Weighted clusters for the transverse-field Ising ferromagnet on a four-coordinated cubic net, h = 3

Spins 1/2 with Pauli matrices X, Y, Z sit on an infinite four-coordinated cubic net. Its 3D cell has twelve sites (A1 to A12), and A7(1,1,1) is A7 shifted by (1,1,1) cells. Each cell's 24 bonds are equivalent, with J = −1: A1–A2, A1–A3, A1–A4, A1–A7(1,1,1), A2–A5(0,1,0), A2–A6, A2–A8(0,1,1), A3–A5, A3–A9, A3–A12(0,0,1), A4–A5(1,1,0), A4–A9(0,1,0), A4–A12, A5–A7, A6–A7, A6–A10(−1,0,0), A6–A11, A7–A8, A8–A10, A8–A11(0,−1,0), A9–A10, A9–A11(1,0,1), A10–A12, A11–A12.
H = Σ J ZᵢZⱼ − h Σ Xᵢ counts each bond once, with h = 3. Bound the ground-state energy per site, e.

Bounds are rounded outwards (lower ones down, upper ones up), and a tiny safety margin can shift even round values. Unless stated otherwise, gaps and percentages come from the printed numbers.

Let z be the mean of ⟨ZZ⟩ over the bonds and x that of ⟨X⟩ over the sites. Then e = −2z − 3x. A site's X term anticommutes with its half of its bonds, of norm 2. Their squares add, so e ≥ −√(3² + 2²) ≥ −3.6056.

Any state bounds e from above. These repeat a unit along the given cell vectors, perhaps with commuting or disjoint gates on top, so that interval arithmetic can evaluate them on the infinite lattice.
optimized unit | repeated by | e ≤
twelve unentangled spins | (1,0,0) (0,1,0) (0,0,1) | −3.125 + 10⁻⁶
twelve spins with 24 commuting gates exp(−iθSᶻSᶻ), one a bond, in local axes | (1,0,0) (0,1,0) (0,0,1) | −3.1802
one 15-site and one 9-site cluster | (1,1,2) (1,0,0) (0,1,0) | −3.1554
one 15-site and one 9-site cluster joined by six 4-site gates | (1,1,2) (1,0,0) (0,1,0) | −3.1796

For Anderson's cluster bound, spread one cell's total couplings, −24 for z and −36 for x, over the matching terms in a cluster, to make an operator W. Averaged over its symmetry copies, ⟨W⟩ = 12e in the ground state, so e ≥ λ/12 for its lowest eigenvalue λ. The weights can be tuned, and other terms added with weights that cancel over equivalent places, since neither changes that average. These are six of 46 clusters tried with tuned weights, each the best trade-off of bound and simplicity in its size range, except II, picked as a weaker contrast:
I, A1 with its four neighbours: A1, A2, A3, A4, A7(1,1,1)
II, a hexagon: A1, A2, A6, A11, A12, A4
III, A1 with its four neighbours and two further sites: A1, A4, A2, A3, A7(1,1,1), A6, A12
IV, a bond with its six neighbours: A1, A2, A3, A6, A4, A8(0,1,1), A5(0,1,0), A7(1,1,1)
V, a bond with its six neighbours and two further sites: A1, A2, A3, A6, A4, A8(0,1,1), A5(0,1,0), A7(1,1,1), A9(0,1,0), A10(0,1,1)
VI, A1 with its four neighbours and eight further sites: A1, A2, A3, A4, A7(1,1,1), A6, A9(0,1,0), A12(0,0,1), A8(1,1,1), A9, A12, A8(0,1,1), A6(1,1,1)

The table has certified lower bounds on e, with the number of free weights in brackets. The gap is from a row's best bound to the best trial state's energy, relative to that energy's magnitude, 3.1802.
cluster | sites | bonds | equal weights | tuned weights | added pair terms | added three-site terms | gap | seconds
I | 5 | 4 | −3.4436 | −3.3002 (1) | none free | none free | 3.8% | 0.1
II | 6 | 6 | −3.3524 | none free | none free | none free | 5.4% | <0.1
III | 7 | 6 | −3.4135 | −3.2781 (11) | −3.2614 (45) | −3.2612 (156) | 2.5% | 3
IV | 8 | 7 | −3.4152 | −3.2599 (6) | −3.2473 (24) | −3.2473 (75) | 2.1% | 0.9
V | 10 | 9 | −3.4013 | −3.2516 (8) | −3.2348 (49) | not run | 1.7% | 5
VI | 13 | 12 | −3.3918 | −3.2439 (5) | −3.2303 (30) | not run | 1.6% | 33
On VI, tuned weights close 70% of the gap from −3.3918 and added pair terms 6.4%. The 5 sites of I beat the 6 of II by 0.0522.

Number the sites of V from 1 to 10. Each row's terms share its weight evenly.
for | terms | equal weight | mean in a ground state of that W | tuned weight
z | 1–2 | −8/3 | 0.514 | −6.3
z | 1–3, 2–4 | −16/3 | 0.427 | −5.3
z | 1–5, 2–6 | −16/3 | 0.456 | −6.2
z | 1–8, 2–7 | −16/3 | 0.427 | −5.3
z | 5–9, 6–10 | −16/3 | 0.384 | −0.9
x | 1, 2 | −7.2 | 0.684 | −26.3
x | 3, 4 | −7.2 | 0.896 | −2.6
x | 5, 6 | −7.2 | 0.829 | −4.3
x | 7, 8 | −7.2 | 0.896 | −2.6
x | 9, 10 | −7.2 | 0.918 | −0.2
Equal weights let x be 0.684 on site 1 but 0.918 on the equivalent site 9. Tuning gives these two terms the weights −13 and −0.10, and both means become 0.860 in a mixture of the tuned W's lowest states. With these rounded weights, interval Cholesky factorization proves W ≥ −39.0193, so e ≥ −3.2517. The table's −3.2516 comes from a separate certificate, with the weights tuned to seven decimals.

That optimum still tells apart operators that the lattice makes equivalent. Added terms equalize the sets (a), (b) and (c) in turn, each the best of up to four tried, using seven of the 41 further free weights.
set | added terms | mean just before its turn | weight
(a) | Z₁Z₄, Z₂Z₃ | 0.251 | −0.6
(a) | Z₁Z₆, Z₂Z₅ | 0.239 | −0.3
(a) | Z₁Z₉, Z₂Z₁₀ | 0.212 | −1.4
(a) | Z₃Z₈, Z₄Z₇ | 0.350 | 1
(a) | Z₅Z₈, Z₆Z₇ | 0.324 | 1.1
(a) | Z₇Z₉, Z₈Z₁₀ | 0.253 | 0.2
(b) | Z₁Z₇, Z₂Z₈ | 0.266 | −0.9
(b) | Z₃Z₅, Z₄Z₆ | 0.343 | 0.9
(c) | Z₁Z₁₀, Z₂Z₉ | 0.246 | −0.3
(c) | Z₃Z₄ | 0.312 | 0.3
The ten earlier weights are now −6, −6, −6, −5.9, −0.1, −30, −1.5, −2, −1.9, −0.6. With this rounding, W ≥ −38.8460, so e ≥ −3.2372, a gain of 0.0145. With unrounded weights, the three steps bring 72%, 22% and 6% of the gain. The table's −3.2348 comes from a separate certificate, with all 49 free weights tuned to seven decimals.

The best lower bound is the table's entry for VI with added pair terms, whose certificate isn't printed. So −3.2303 ≤ e ≤ −3.1802, which is 0.0552 to 0.1053 below the unentangled state's −3.125. Quantum Monte Carlo on 768 sites at temperature 1/10 gives an uncertified −3.1890 ± 0.0010, 82% of the way from the lower bound to the upper.
uncertified mean | optimum of cluster VI | best trial state | difference × coefficient in e
z | 0.3185 | 0.3485 | −0.0600
x | 0.8644 | 0.8277 | 0.1101
The last column adds up to 0.0501, which is cluster VI's gap.

Retuning cluster V, without added terms, at other values of h gives these bounds, beside its uncertified means:
h | e ≥ | z | x
0 | −2.0001 | 1.00 | 0.00
1 | −2.1261 | 0.94 | 0.25
2 | −2.5230 | 0.70 | 0.56
4 | −4.1629 | 0.19 | 0.94
5 | −5.1218 | 0.14 | 0.97
7 | −7.0816 | 0.09 | 0.99
Used as a trial state at another h, the original ground state has energy e + (−x)(h − 3), which can't be below that row's bound. Since e ≤ −3.1802, h = 5 gives x ≤ (−5.1218 + 3.1802)/(−2) ≤ 0.971 and h = 2 gives x ≥ (−2.5230 + 3.1802)/1 ≥ 0.657.